Temple and Schur bounds for Mn₄ as a square with coupled diagonals

All 4 sites are Mn³⁺ (s = 2). H = Σ J Sᵢ·Sⱼ over 6 bonds (model values, cm⁻¹):
J = 10 on 1–2, 2–3, 3–4
J = 8 on 1–4
J = −4 on 1–3, 2–4
Bound E(S), the lowest energy of total spin S, and find the ground state's spin.

Bounds are rounded outwards (lower ones down, upper ones up), and the squared elements w and the terms of Schur's sum are rounded up. Errors and differences come from the printed numbers.

With S(…) summing spins, H is H₀ = −4 S₁·S₃ − 4 S₂·S₄ + 10 S(1,3)·S(2,4) plus V = −2 S₁·S₄. If S(1,3) and S(2,4) have spins a and b, H₀ has Kambe's levels ε = −7 a(a+1) − 7 b(b+1) + 5 S(S+1) + 48. Also −2 S₁·S₄ ≥ −2×2×2 = −8.

By Weyl, a sector's nth level is at least its nth ε − 8; ρ is this bound for n = 2. Its first Kambe state has ⟨H⟩ = η ≥ E, where each bond of V adds J × projection factors × the dot product of the groups it joins. V's squared elements w to other states follow from 6j symbols, and only nonzero ones are listed. Temple gives E ≥ η − Σw/(ρ − η) if η < ρ. The Schur complement gives E ≥ L if L < ρ and Σ w/(ε − 8 − L) ≤ η − L.

S = 0, 5 multiplets: (a, b) = (4, 4) at ε = −232, (3, 3) at −120, (2, 2) at −36, (1, 1) at 20, …
  η = −232 − 2×(1/2)×(1/2)×(−20) = −222, and ρ = −128.
  To (3, 3) at −120: w = 2²×9/7 < 5.143
  Temple: E ≥ −222 − 5.143/94 ≥ −222.0548.
  Schur: L = −222.0547 works, as 5.143/94.0547 ≤ 0.05469 ≤ 0.0547.

S = 1, 12 multiplets: (a, b) = (4, 4) at ε = −222, (3, 4) at −166, (4, 3) at −166, (3, 3) at −110, …
  η = −222 − 2×(1/2)×(1/2)×(−19) = −212.5, and ρ = −174.
  To (3, 4) at −166: w = 2²×5/16 = 1.25
  To (4, 3) at −166: w = 2²×5/16 = 1.25
  To (3, 3) at −110: w = 2²×135/112 < 4.82143
  Temple: E ≥ −212.5 − 7.32143/38.5 ≥ −212.6902.
  Schur: L = −212.6157 works, as 1.25/38.6157 + 1.25/38.6157 + 4.82143/94.6157 ≤ 0.0323703 + 0.0323703 + 0.0509581 = 0.1156987 ≤ 0.1157.

Diagonalization certifies −222.047637 ≤ E(0) ≤ −222.047636. Errors from that upper end, relative to η − E ≈ −222 + 222.047636 = 0.047636, with Schur and Ritz keeping the lowest Kambe states exactly:
  Weyl: ≥ −240 (37687%)
  Temple: ≥ −222.0548 (15%)
  1 state: ≥ −222.0547 (15%), ≤ −222 (100%)
  2 states: ≥ −222.047639 (<0.01%), ≤ −222.047598 (0.080%)

For other spins Weyl gives E(2) ≥ −210 from (4, 4), E(3) ≥ −180 from (4, 4), E(4) ≥ −140 from (4, 4), and no less for the rest. So S = 0 is lowest, by between −212.6157 + 222.047636 = 9.431936 and −212.5 + 222.047637 = 9.547637 cm⁻¹.